Weighted clusters for the spin-1/2 XY model on the J₁–J₂ pyrochlore lattice, J = (1, 0.5), Δ = 0

Spins 1/2 sit on the infinite J₁–J₂ pyrochlore lattice. Its 3D cell has four sites (A1 to A4), and A2(0,0,1) is A2 shifted by (0,0,1) cells. Each cell's 36 bonds form two symmetry classes:
class 1, J₁ = 1: A1–A2, A1–A2(0,0,1), A1–A3, A1–A3(1,0,0), A1–A4, A1–A4(0,1,0), A2–A3(1,0,0), A2–A3(0,0,−1), A2–A4(0,1,0), A2–A4(0,0,−1), A3–A4, A3–A4(−1,1,0) (first neighbours, making a connected net)
class 2, J₂ = 0.5: A1–A2(−1,0,0), A1–A2(0,−1,0), A1–A2(1,0,1), A1–A2(0,1,1), A1–A3(0,1,0), A1–A3(0,0,−1), A1–A3(1,−1,0), A1–A3(1,0,1), A1–A4(1,0,0), A1–A4(0,0,−1), A1–A4(−1,1,0), A1–A4(0,1,1), A2–A3, A2–A3(0,1,0), A2–A3(1,0,−1), A2–A3(1,−1,−1), A2–A4, A2–A4(1,0,0), A2–A4(0,1,−1), A2–A4(−1,1,−1), A3–A4(−1,0,0), A3–A4(0,1,0), A3–A4(−1,0,−1), A3–A4(0,1,1) (second neighbours, making a connected net)
H = Σ J (SˣᵢSˣⱼ + SʸᵢSʸⱼ + Δ SᶻᵢSᶻⱼ) counts each bond once, with Δ = 0 and ħ = 1. Bound the ground-state energy per site, e.

Bounds are rounded outwards (lower ones down, upper ones up), and a tiny safety margin can shift even round values. Gaps and percentages come from the printed numbers.

Let t₁, t₂ be the means of ⟨SˣSˣ + SʸSʸ⟩ over each class and z₁, z₂ those of ⟨SᶻSᶻ⟩ over each class. Then e = 3t₁ + 3t₂. One bond splits by its total Sᶻ, with levels −0.5, 0.5, 0 in class 1; −0.25, 0.25, 0 in class 2. Term by term, e ≥ −3 × 0.5 − 6 × 0.25 = −3.0000.

Any state bounds e from above. These repeat a unit along the given cell vectors, perhaps with commuting or disjoint gates on top, so that interval arithmetic can evaluate them on the infinite lattice.
optimized unit | repeated by | e ≤
four unentangled spins | (1,0,0) (0,1,0) (0,0,1) | −0.5 + 10⁻⁶
four spins with 36 commuting gates exp(−iθSᶻSᶻ), one a bond, in local axes | (1,0,0) (0,1,0) (0,0,1) | −0.5491
one 16-site cluster | (1,0,2) (1,0,0) (1,−2,0) | −0.5303
one 16-site cluster joined by four 4-site gates | (1,0,2) (1,0,0) (1,−2,0) | −0.5435

For Anderson's cluster bound, spread one cell's total couplings, 12 for t₁, 12 for t₂, 0 for z₁ and 0 for z₂, over the matching terms in a cluster, to make an operator W. Averaged over its symmetry copies, ⟨W⟩ = 4e in the ground state, so e ≥ λ/4 for its lowest eigenvalue λ. The weights can be tuned, and other terms added with weights that cancel over equivalent places, since neither changes that average. These are six of 50 clusters tried with tuned weights, each the best trade-off of bound and simplicity in its size range, except V, picked as a weaker contrast:
I, a triangle with two of its 33 neighbours: A1, A2, A4, A3, A3(1,0,0)
II, a triangle with four of its 33 neighbours: A1, A2, A4, A3, A3(1,0,0), A2(0,−1,0), A4(0,0,−1)
III, a triangle with six of its 33 neighbours: A1, A2, A4, A3, A3(1,0,0), A2(0,0,1), A4(0,1,0), A2(0,−1,0), A4(0,0,−1)
IV, a class-1 bond with ten of its 26 neighbours: A1, A2, A3(1,0,0), A4(0,1,0), A3, A4, A3(0,0,−1), A4(0,0,−1), A2(−1,0,0), A2(0,−1,0), A1(−1,0,−1), A1(0,−1,−1)
V, a class-1 triangle with nine of its 31 neighbours: A1, A2, A4(0,1,0), A3, A3(0,1,0), A3(0,0,−1), A2(−1,0,0), A1(−1,1,0), A1(−1,0,−1), A2(−1,1,0), A4(−1,1,0), A4(−1,1,−1)
VI, a class-1 bond with twelve of its 26 neighbours: A1, A2, A3(1,0,0), A4(0,1,0), A3(0,1,0), A4(1,0,0), A3, A4, A3(0,0,−1), A4(0,0,−1), A2(−1,0,0), A2(0,−1,0), A1(−1,0,−1), A1(0,−1,−1)

The table has certified lower bounds on e, with the number of free weights in brackets. The gap is from a row's best bound to the best trial state's energy, relative to that energy's magnitude, 0.5491.
cluster | sites | bonds by class | equal weights | tuned weights | added pair terms | added four-site terms | gap | seconds
I | 5 | 6+3 | −1.0001 | −0.8728 (6) | none free | −0.8279 (9) | 51% | 0.1
II | 7 | 8+8 | −0.8483 | −0.7478 (14) | none free | −0.7320 (45) | 33% | 0.4
III | 9 | 14+11 | −0.7751 | −0.7051 (24) | −0.6944 (28) | not run | 26% | 0.7
IV | 12 | 18+20 | −0.7446 | −0.6602 (20) | −0.6525 (30) | not run | 19% | 4
V | 12 | 18+24 | −0.6822 | −0.6789 (2) | none free | −0.6704 (14) | 22% | 3
VI | 14 | 20+24 | −0.7298 | −0.6415 (24) | −0.6299 (42) | not run | 15% | 17
On VI, tuned weights close 49% of the gap from −0.7298 and added pair terms 6.4%.

Number the sites of II from 1 to 7. Each row's terms share its weight evenly.
for | terms | equal weight | mean in a ground state of that W | tuned weight
t₁ | 1–2, 1–3 | 3 | 0.028 | 4.47
t₁ | 1–4, 1–5 | 3 | −0.308 | 3.33
t₁ | 2–5, 3–4 | 3 | 0.063 | 2.55
t₁ | 2–7, 3–6 | 3 | −0.346 | 1.65
t₂ | 1–6, 1–7 | 3 | −0.046 | 5.31
t₂ | 2–3 | 1.5 | −0.316 | 1.63
t₂ | 2–4, 3–5 | 3 | −0.140 | 1.74
t₂ | 4–6, 5–7 | 3 | −0.073 | 1.92
t₂ | 6–7 | 1.5 | −0.301 | 1.4
z₁ | 1–2, 1–3 | 0 | −0.002 | 0.29
z₁ | 1–4, 1–5 | 0 | −0.125 | −0.29
z₁ | 2–5, 3–4 | 0 | 0.020 | −0.31
z₁ | 2–7, 3–6 | 0 | −0.118 | 0.31
z₂ | 1–6, 1–7 | 0 | −0.027 | 0.02
z₂ | 2–3 | 0 | −0.109 | −0.03
z₂ | 2–4, 3–5 | 0 | −0.036 | 0.49
z₂ | 4–6, 5–7 | 0 | −0.016 | −0.37
z₂ | 6–7 | 0 | −0.088 | −0.11
Equal weights let t₁ be −0.346 on 2–7 but 0.063 on the equivalent 2–5. Tuning gives these two terms the weights 0.83 and 1.3, and both means become −0.100 in a mixture of the tuned W's lowest states. For total Sᶻ = 1/2, 3/2, 5/2, 7/2, W's lowest levels are −2.9923, −2.8120, −2.0091, 0.0000. With these rounded weights, interval Cholesky factorization proves W ≥ −2.9924, so e ≥ −0.7481. The table's −0.7478 comes from a separate certificate, with the weights tuned to seven decimals.

The best lower bound is the table's entry for VI with added pair terms, whose certificate isn't printed. So −0.6299 ≤ e ≤ −0.5491, which is 0.0491 to 0.1299 below the unentangled state's −0.5.
uncertified mean | optimum of cluster VI | best trial state | difference × coefficient in e
t₁ | −0.1009 | −0.0972 | 0.0111
t₂ | −0.1090 | −0.0858 | 0.0696
z₁ | −0.0203 | −0.0126 | 0.0000
z₂ | −0.0190 | −0.0048 | 0.0000
The last column adds up to 0.0807, which differs from cluster VI's gap of 0.0808 owing to rounding.

Retuning cluster IV, without added terms, at other values of Δ gives these bounds, beside its uncertified means:
Δ | e ≥ | t₁ | t₂ | z₁ | z₂
−0.6 | −0.9001 | 0.00 | 0.00 | 0.25 | 0.25
−0.4 | −0.6038 | −0.10 | −0.11 | −0.01 | −0.01
−0.2 | −0.6299 | −0.10 | −0.11 | −0.02 | −0.02
0.2 | −0.6944 | −0.10 | −0.12 | −0.03 | −0.03
0.4 | −0.7336 | −0.10 | −0.12 | −0.03 | −0.04
0.8 | −0.8296 | −0.08 | −0.12 | −0.03 | −0.06
Used as a trial state at another Δ, the original ground state has energy e + (3z₁ + 3z₂)(Δ), which can't be below that row's bound. Since e ≤ −0.5491, Δ = 0.8 gives 3z₁ + 3z₂ ≥ (−0.8296 + 0.5491)/0.8 ≥ −0.351 and Δ = −0.4 gives 3z₁ + 3z₂ ≤ (−0.6038 + 0.5491)/(−0.4) ≤ 0.137.